Stability against breakup of charges (+4, −3, −3, +3) of masses (∞, 10, 1.5, 1) in a plane

Four point charges move in a continuous plane, with H = Σ pᵢ²/2mᵢ + Σᵢ<ⱼ qᵢqⱼ/rᵢⱼ and ħ = 1. Particles 1 to 4 have charges +4, −3, −3, +3 and masses ∞, 10, 1.5, 1. E is the bottom of the spectrum. Labels such as 12 name groups of particles. Is there a bound state, and by how much?

All bounds are rounded outwards (lower ones down, upper ones up), with T and the required −V rounded up. Percentages come from the printed numbers and, except the first trial function's, are rounded down.

By the HVZ theorem the continuum starts at the lowest breakup into two fragments. A trial energy proves binding only against lower bounds on those. A fragment with no attraction counts as 0, and a pair with attraction −g/r and ν = 1/mᵢ + 1/mⱼ has −2g²/ν. Triples are bounded below by a verified local energy (Barta) or by their pairs. Upper bounds come from Gaussians or from their own breakups. Rounded outwards:
12: g = 12, ν = 0.1, energy −2880
13: g = 12, ν = 2/3, energy −432
24: g = 9, ν = 1.1, energy [−147.28, −147.27]
34: g = 9, ν = 5/3, energy −97.2
123: [−2920.10, −2909.52], at least 1.0% below its pair 12
124: [−2884.39, −2880.00], not shown to be below its pair 12
134: [−432.75, −432.00], not shown to be below its pair 13
234: [−151.22, −150.35], at least 2.0% below its pair 24

The breakups are:
fragments | their charges | energy
12 + 34 | +1, 0 | −2977.2
123 + 4 | −2, +3 | [−2920.10, −2909.52]
124 + 3 | +4, −3 | [−2884.39, −2880.00]
13 + 24 | +1, 0 | [−579.28, −579.27]
134 + 2 | +4, −3 | [−432.75, −432.00]
234 + 1 | −3, +4 | [−151.22, −150.35]
14 + 23 | +7, −6 | 0
The lowest is 12 + 34.

A first trial function is exp(−Σ aᵢⱼrᵢⱼ²), with a₁₂ = 23000, a₁₃ = 3.4, a₂₄ = 0.72, a₃₄ = 45 and the rest zero. Its kinetic energy is Σaν ≈ (23000 × 0.1 + 3.4 × 2/3 + 0.72 × 1.1 + 45 × 5/3) ≈ 2378. Each ⟨1/r⟩ is √(2π/Ω), where Ω is the pair's resistance in a network of conductances aᵢⱼ: Ω₁₂ = 4.348×10⁻⁵, Ω₁₃ = 0.2434, Ω₁₄ = 0.2577, Ω₂₃ = 0.2434, Ω₂₄ = 0.2577, Ω₃₄ = 0.02193. The potential energy is −12 × 380.1 − 12 × 5.081 + 12 × 4.938 + 9 × 5.081 − 9 × 4.938 − 9 × 16.93 ≈ −4714. The total, about −2336, is 22% short of −2977.20.

Sums of such Gaussians, with every aᵢⱼ locally optimized as a random search adds terms, under a growing cap on their widths, give in ball arithmetic the upper bounds U. Margins are relative, and rounded down.
Gaussians | U | margin below −2977.20 | seconds
1 | −2338 | −21.5% | 0.1
3 | −2917 | −2.03% | 0.3
8 | −2968 | −0.310% | 0.9
20 | −2976.78 | −0.0142% | 2.0
60 | −2978.51 | 0.0440% | 4.5
200 | −2979.05 | 0.0621% | 17

U first passes −2977.20 with 60 Gaussians. The system is bound, by at least 1.85. A separate splitting of H into triples gives E ≥ −2994.3, so the binding energy is at most 17.1.

In the last trial state (⟨1/r⟩ is rounded so as to raise the energy, and ⟨r⟩ is uncertified):
pairs | qᵢqⱼ | ⟨1/r⟩ | ⟨r⟩ | ⟨r⟩ of the pair alone
12 | −12 | 479.78 | 0.00417 | 0.00417
13 | −12 | 11.637 | 0.212 | 0.0278
14 | +12 | 7.6579 | 0.234 | –
23 | +9 | 11.412 | 0.212 | –
24 | −9 | 7.6874 | 0.234 | 0.0611
34 | −9 | 20.713 | 0.0981 | 0.0926
Its potential energy is thus V ≤ −5958.0, and its kinetic energy is found to be T ≤ 28777/m₂ + 69.603/m₃ + 54.961/m₄. For other masses the same state, best dilated, gives E ≤ −V²/(4T). That proves binding if it's below each breakup whose fragments don't have opposite charges, since a 1/r tail binds any that do. For example:
change | T | E ≤ | those breakups ≥ | verdict
m₂ × 0.5 | 5856.8 | −1515.2 | −1537.2 (12 + 34) | undecided
m₂ × 0.9 | 3298.9 | −2690.1 | −2689.2 (12 + 34) | bound
m₂ × 1.1 | 2717.5 | −3265.6 | −3265.2 (12 + 34) | bound
m₂ × 2 | 1540.3 | −5761.5 | −5857.2 (12 + 34) | undecided
m₃ × 0.5 | 3025.5 | −2933.2 | −2949.5 (12 + 34) | undecided
m₃ × 0.9 | 2984.3 | −2973.7 | −2973.1 (12 + 34) | bound
m₃ × 1.1 | 2974.9 | −2983.1 | −2980.9 (12 + 34) | bound
m₃ × 2 | 2955.9 | −3002.2 | −3001.5 (12 + 34) | bound
m₄ × 0.5 | 3034.1 | −2924.9 | −2940.8 (12 + 34) | undecided
m₄ × 0.9 | 2985.2 | −2972.8 | −2971.2 (12 + 34) | bound
m₄ × 1.1 | 2974.1 | −2983.9 | −2982.9 (12 + 34) | bound
m₄ × 2 | 2951.6 | −3006.6 | −3018.9 (12 + 34) | undecided
At the original masses it's enough that −V ≥ 5956.3 > √(4 × 2979.1 × 2977.20). The repulsions add up to at most 194.7 and can only raise thresholds, so they could all be 0.87% stronger.